Ground-state bootstrap of a Fermi–Pasta–Ulam–Tsingou chain with fixed ends

On the whole of ℝ², with ħ = 1, H = ½(p_x² + p_y²) + V and
  V = [x⁴ + (y − x)⁴ + y⁴] + 0.5y².
Bound the ground energy E₀ on both sides.

Bounds, including derived ones, are rounded outwards (lower ones down, upper ones up). Widths and growth factors come from the printed numbers, and keep two significant digits.

Expanded, V = 2x⁴ − 4x³y + 6x²y² − 4xy³ + 2y⁴ + 0.5y². The ground state is invariant under (x, y) → (−x, −y). The partial derivatives of V are
  V_x = 8x³ − 12x²y + 12xy² − 4y³
  V_y = −4x³ + 12x²y − 12xy² + 8y³ + y
Stationarity, ⟨[H, O]⟩ = 0, gives
  O = xp_x: ⟨p_x²⟩ = 8⟨x⁴⟩ − 12⟨x³y⟩ + 12⟨x²y²⟩ − 4⟨xy³⟩
  O = yp_y: ⟨p_y²⟩ = −4⟨x³y⟩ + 12⟨x²y²⟩ − 12⟨xy³⟩ + 8⟨y⁴⟩ + ⟨y²⟩
  O = xp_y − yp_x: −4⟨x⁴⟩ + 4⟨x³y⟩ − 4⟨xy³⟩ + 4⟨y⁴⟩ + ⟨xy⟩ = 0
So E₀ = ⟨ε⟩, with ε = 6x⁴ − 12x³y + 18x²y² − 12xy³ + 6y⁴ + y².

Every state has ⟨O†O⟩ ≥ 0, and the ground state also has ⟨O†[H, O]⟩ ≥ 0, as O cannot lower its energy. For O = ∂_x + W, with a polynomial W, these are ⟨P⟩ ≥ 0 and ⟨N⟩ ≥ 0, where
  P = xV_x + W² − W_x, N = ½V_xx − 2WV_x + 0.5|∇W|², and likewise in the other variables.

From below:
  O = ∂_x + 1.9x − 0.5y: P₁ = 8x⁴ − 12x³y + 12x²y² − 4xy³ + 3.61x² − 1.9xy + 0.25y² − 1.9
  O = ∂_y − 0.5x + 2.1y: P₂ = −4x³y + 12x²y² − 12xy³ + 8y⁴ + 0.25x² − 2.1xy + 5.41y² − 2.1
  ε − 0.5P₁ − 0.5P₂ = 2x⁴ − 4x³y + 6x²y² − 4xy³ + 2y⁴ − 1.93x² + 2xy − 1.83y² + 2
This equals 1.52 + vᵀGv, where the positive pivots of G's Gaussian elimination show that it is a sum of squares:
  v = (y², xy, x², 1), G = [2, −2, 1.8, −0.915; −2, 2.4, −2, 1; 1.8, −2, 2, −0.965; −0.915, 1, −0.965, 0.48], pivots ≈ 2.0, 0.40, 0.28, 0.0083
Hence E₀ ≥ 1.52.

From above:
  O = ∂_x + 3.12x − 0.089y: N₃ = −49.92x⁴ + 76.304x³y − 77.016x²y² + 27.096xy³ − 0.712y⁴ + 12x² − 12xy + 6y² + 4.8711605
  O = ∂_y − 0.089x + 3.28y: N₄ = −0.712x⁴ + 28.376x³y − 80.856x²y² + 80.144xy³ − 52.48y⁴ + 6x² − 11.822xy + 5.44y² + 5.8831605
  −ε − 0.17N₃ − 0.16N₄ = 2.60032x⁴ − 5.51184x³y + 8.02968x²y² − 5.42936xy³ + 2.51784y⁴ − 3x² + 3.93152xy − 2.8904y² − 1.769402965
This equals −2.8 + vᵀGv:
  v = (y², xy, x², 1), G = [2.51784, −2.71468, 2, −1.4452; −2.71468, 4.02968, −2.75592, 1.96576; 2, −2.75592, 2.60032, −1.5; −1.4452, 1.96576, −1.5, 1.030597035], pivots ≈ 2.5, 1.1, 0.69, 0.026
Hence E₀ ≤ 2.8.

Give weight 1 to x and y and weight 2 to each momentum. Both conditions, for all O up to a total weight, and stationarity, for products of two such O, form a semidefinite program in the moments. Its least and greatest ⟨H⟩ bound E₀, and its duals are checked exactly. The width between the bounds is relative to the zero-point energy, E₀ − min V ≈ 1.91.

constraints | free moments | lower | upper | width | seconds
⟨V⟩ with position moments only | 8 | 0 | none | — | 0.02
weight 2, without ⟨O†[H, O]⟩ ≥ 0 | 7 | 1.56 | none | — | 0.02
weight 2 (8 operators) | 7 | 1.56 | 2.35 | 0.41 | 0.04
weight 3 (16 operators) | 15 | 1.9041 | 1.932 | 0.015 | 0.06
weight 4 (30 operators) | 24 | 1.9068730 | 1.90708 | 1.1×10⁻⁴ | 0.2
weight 5 (50 operators) | 39 | 1.90687937 | 1.90687958 | 1.1×10⁻⁷ | 0.7

Trial states give E₀ ≤ 2.05 (Hartree product) and E₀ ≤ 1.90687940 (44 oscillator states a variable). The bootstrap's upper bound passes the first at weight 3.

With constraints left out at weight 4, each bound's distance from the opposite end of the best interval, [1.90687937, 1.90687940], grows by the factor in brackets:

restriction | lower | upper
momenta appear in no product | 1.8978 (×1400) | 2.34 (×2200)
no O above weight 2 mixes variables | 1.888 (×2900) | 1.945 (×190)
⟨O†O⟩ only without momenta | 1.73 (×28000) | 1.919 (×60)
⟨O†O⟩ only to weight 3 | 1.9055 (×220) | 1.9126 (×29)
no O of weight 4 acts on y | 1.90618 (×110) | 1.926 (×95)

The same constraints bound other means. The further columns are uncertified.

mean of | certified at weight 4 | a loose optimum at weight 2, without ⟨O†[H, O]⟩ ≥ 0 | Hartree product state
x² | [0.23304, 0.23314] | 0.2816 | 0.20
y² | [0.21644, 0.21653] | 0.25 | 0.18
xy | [0.06504, 0.06510] | 0.062 | 0 within 10⁻⁴
x⁴ | [0.15100, 0.15107] | 0.1275 | 0.11
p_x² | [1.19197, 1.19214] | 0.94 | 1.29

The loose optimum has ⟨x⁴⟩/⟨x²⟩² = 1.61, while the true ratio is in [2.778, 2.782]. The covariance of x and y is in [0.06504, 0.06510], so they are correlated. O = x + 0.84y − 0.06x³ − 0.03x²y − 0.07xy² has zero mean, ⟨O[H, O]⟩ ≤ 0.7833 and ⟨O²⟩ ≥ 0.4561, so E₁ − E₀ ≤ 1.718 (diagonalization gives 1.715).